3-state Potts model on the stretched triangular lattice, with J₁, J₂, J₃ and J₅

The infinite stretched triangular lattice consists of the integer points (x, y) with x + y even, with metric R² = x² + 5y². Each site has one of 3 colours s, and H = Σ J δ(sᵢ, sⱼ), counting each pair once, with couplings labelled by symmetry class.

class | R² | example | pairs per site
1 | 4 | (0,0) to (2,0) | 1
2 | 6 | (0,0) to (1,1) | 2
3 | 14 | (0,0) to (3,1) | 2
5 | 20 | (0,0) to (0,2) | 1

Bound the ground-state energy per site, E₀, for (J₁, J₂, J₃, J₅) = (−6, −5, 4, 1), (10, 2, −1, 3), (2, 2, 1, 2) and (4, 2, 4, 1).

With spatial averages P = ⟨δ(sᵢ, sⱼ)⟩, the energy per site is E = J₁P₁ + 2J₂P₂ + 2J₃P₃ + J₅P₅. An inequality that holds in every state of a small cluster can be averaged over all the cluster's symmetry images. That makes it a linear constraint on these moments in any configuration, periodic or not. Below, a, b, c, … are the values on a cluster's sites, in order, and brackets give the classes of their pairs. Each step adds a constraint that the last optimum violates, and minimizes E again. The steps were picked from a wider search, with the final certificate known.

For (−6, −5, 4, 1), E = −6P₁ − 10P₂ + 8P₃ + P₅. Term by term, E ≥ −16 at the moments (P₁, P₂, P₃, P₅) = (1, 1, 0, 0).
On the triangle a (−2,0), b (0,0), c (1,1) [ab in class 1; bc in 2; ac in 3], weights 1, −1, 1 give ⟨Σ N²⟩ = 3 − 2P₁ − 2P₂ + 2P₃ ≥ 1, or L₁ = 1 − P₁ − P₂ + P₃ ≥ 0. Here N is the total weight of the sites of one colour, and 3 integers with a given sum have the least Σ N² when as equal as possible. It was −1 at the last optimum; now linear programming gives E ≥ −10 at (0, 1, 0, 0).
On the triangle a (0,0), b (2,0), c (1,1) [ab in 1; ac, bc in 2], weights 1, 1, −1 give ⟨Σ N²⟩ = 3 + 2P₁ − 4P₂ ≥ 1, or L₂ = 1 + P₁ − 2P₂ ≥ 0. It was −1; now E ≥ −26/3 at (1/3, 2/3, 0, 0).
On (0,0), (1,1), (0,2) [ab, bc in 2; ac in 5], weights 1, −1, 1 give ⟨Σ N²⟩ = 3 − 4P₂ + 2P₅ ≥ 1, or L₃ = 1 − 2P₂ + P₅ ≥ 0. It was −1/3; now E ≥ −25/3 at (1/3, 2/3, 0, 1/3).
On a (0,0), b (1,1), c (3,1), d (0,2) [bc in 1; ab, bd in 2; ac, cd in 3; ad in 5], weights 1, −1, 1, 1 give ⟨Σ N²⟩ = 4 − 2P₁ − 4P₂ + 4P₃ + 2P₅ ≥ 1+1, or L₄ = 1 − P₁ − 2P₂ + 2P₃ + P₅ ≥ 0. It was −1/3; now E ≥ −8 at (1/2, 3/4, 1/4, 1/2).
The certificate is E + 8 = 6L₁ + L₂ + L₄, in which no term is negative. From above, a search of periodic cells suggests colour 1 where x − y ≡ 0, 2 mod 8; otherwise colour 2 (4-site cell). Per cell 2 of 4, 6 of 8, 2 of 8 and 2 of 4 pairs are alike, which matches the optimum, so E₀ = −8.
Relative to the ordering energy (a uniformly random configuration’s energy minus this one’s), −7/3 + 8 = 17/3, the gap went 141%, 35%, 12%, 5.9%, 0, and dropping one constraint reopens it to 53% (L₁), 18% (L₂) or 5.9% (L₄). For general couplings the multipliers are −J₁ − J₂ − J₃ − J₅ on L₁, (J₁ − J₂ + J₃ − J₅)/2 on L₂, (J₅ − J₁ − J₂ − 3J₃)/2 on L₃ and (J₁ + J₂ + 3J₃ + J₅)/2 on L₄. Varying J₃ alone, the proof holds for 10/3 ≤ J₃ ≤ 4. Below 10/3 the structure is beaten by colour 1 everywhere, with moments (1, 1, 1, 1).

For (10, 2, −1, 3), E = 10P₁ + 4P₂ − 2P₃ + 3P₅. With L₁ to L₄, E ≥ −2 at (0, 0, 1, 0).
On (0,0), (3,1), (0,2) [ab, bc in 3; ac in 5], weights 1, −1, 1 give ⟨Σ N²⟩ = 3 − 4P₃ + 2P₅ ≥ 1, or L₅ = 1 − 2P₃ + P₅ ≥ 0. It was −1; now E ≥ −1 at (0, 0, 1/2, 0).
On the rhombus a (1,−1), b (0,0), c (2,0), d (1,1) [bc in 1; ab, ac, bd, cd in 2; ad in 5], unit weights give ⟨Σ N²⟩ = 4 + 2P₁ + 8P₂ + 2P₅ ≥ 4+1+1, or L₆ = −1 + P₁ + 4P₂ + P₅ ≥ 0. It was −1; now E ≥ 0 at (0, 1/4, 1/2, 0).
The certificate is E = L₅ + L₆ + 9P₁ + P₅. Take colour 1 where 3x − y ≡ 0 mod 8; colour 2 for 4; otherwise colour 3 (4-site cell). Per cell 0 of 4, 2 of 8, 4 of 8 and 0 of 4 pairs are alike, which matches the optimum, so E₀ = 0.
Relative to the ordering energy, 5, the gap went 40%, 20%, 0, and dropping one constraint reopens it to 20% (L₅) or 20% (L₆). For general couplings the multipliers are −J₃ on L₅, J₂/2 on L₆, (2J₁ − J₂)/2 on P₁ and (2J₃ + 2J₅ − J₂)/2 on P₅. Varying J₂ alone, the proof holds for 0 ≤ J₂ ≤ 4. Below 0 the structure is beaten by colour 1 where x − y ≡ 0 mod 4; otherwise colour 2 (2-site cell), with moments (0, 1/2, 1/2, 0). Above 4 it is beaten by colour 1 where x ≡ 0 mod 3; colour 2 for 1; otherwise colour 3 (3-site cell), with moments (0, 0, 1, 1).

For (2, 2, 1, 2), E = 2P₁ + 4P₂ + 2P₃ + 2P₅. With L₁ to L₆, E ≥ 1 at (0, 1/4, 0, 0).
On the sites of L₄, unit weights give ⟨Σ N²⟩ = 4 + 2P₁ + 4P₂ + 4P₃ + 2P₅ ≥ 4+1+1, or L₇ = −1 + P₁ + 2P₂ + 2P₃ + P₅ ≥ 0. It was −1/2; now E ≥ 3/2 at (0, 1/4, 1/4, 0).
The certificate is E − 3/2 = (1/2)L₆ + L₇ + (1/2)P₁ + (1/2)P₅. Take colour 1 at (0,0); colour 2 at (1,1); otherwise colour 3, with periods (4,0), (2,2) (4-site cell). Per cell 0 of 4, 2 of 8, 2 of 8 and 0 of 4 pairs are alike, which matches the optimum, so E₀ = 3/2.
Relative to the ordering energy, 10/3 − 3/2 = 11/6, the gap went 27%, 0, and dropping one constraint reopens it to 27% (L₆) or 27% (L₇). In this structure (1,3) and its periodic copies can each change at no cost, and no two share a term, so the residual entropy is at least (1/4) ln 2 per site.

For (4, 2, 4, 1), E = 4P₁ + 4P₂ + 8P₃ + P₅. With L₁ to L₇, E ≥ 1 at (0, 0, 0, 1).
On the parallelogram a (0,0), b (2,0), c (−1,1), d (1,1) [ab, cd in 1; ac, ad, bd in 2; bc in 3], unit weights give ⟨Σ N²⟩ = 4 + 4P₁ + 6P₂ + 2P₃ ≥ 4+1+1, or L₈ = −1 + 2P₁ + 3P₂ + P₃ ≥ 0. It was −1; now E ≥ 5/3 at (0, 1/3, 0, 1/3).
On (−4,0), (0,0), (2,0) [bc in 1; ab in a further class 4, with R² = 16; ac in a further class 8′, with R² = 36], weights −1, 1, 1 give ⟨Σ N²⟩ = 3 + 2P₁ − 2P₄ − 2P₈′ ≥ 1, or 1 + P₁ − P₄ − P₈′ ≥ 0. On the rhombus a (0,0), b (−3,1), c (3,1), d (0,2) [ab, ac, bd, cd in 3; ad in 5; bc in 8′], unit weights give ⟨Σ N²⟩ = 4 + 8P₃ + 2P₅ + 2P₈′ ≥ 4+1+1, or −1 + 4P₃ + P₅ + P₈′ ≥ 0. On a (−2,0), b (0,0), c (2,0), d (−1,1), e (1,1) [ab, bc, de in 1; ad, bd, be, ce in 2; ae, cd in 3; ac in 4], unit weights give ⟨Σ N²⟩ = 5 + 6P₁ + 8P₂ + 4P₃ + 2P₄ ≥ 4+4+1, or −2 + 3P₁ + 4P₂ + 2P₃ + P₄ ≥ 0. Adding these three cancels P₄ and P₈′ and leaves L₉ = −2 + 4P₁ + 4P₂ + 6P₃ + P₅ ≥ 0. It was −1/3; now E ≥ 2 at (0, 1/3, 0, 2/3).
The certificate is E − 2 = L₉ + 2P₃. Take colour 1 where x − y ≡ 0 mod 3; colour 2 for 2; otherwise colour 3 (3-site cell). Per cell 0 of 3, 3 of 6, 0 of 6 and 0 of 3 pairs are alike, and the moments are (0, 1/2, 0, 0), so E₀ = 2.
Relative to the ordering energy, 17/3 − 2 = 11/3, the gap went 27%, 9.1%, 0, and dropping one constraint reopens it to 9.1% (L₉). The simpler choice of colour 1 where x ≡ 0 mod 2; otherwise colour 2 (2-site cell) has moments (1, 0, 0, 1), so the certificate's nonzero term is L₉ = 3, and it lies 3 above the lower bound.

The searches whose results were kept took 0.3 s.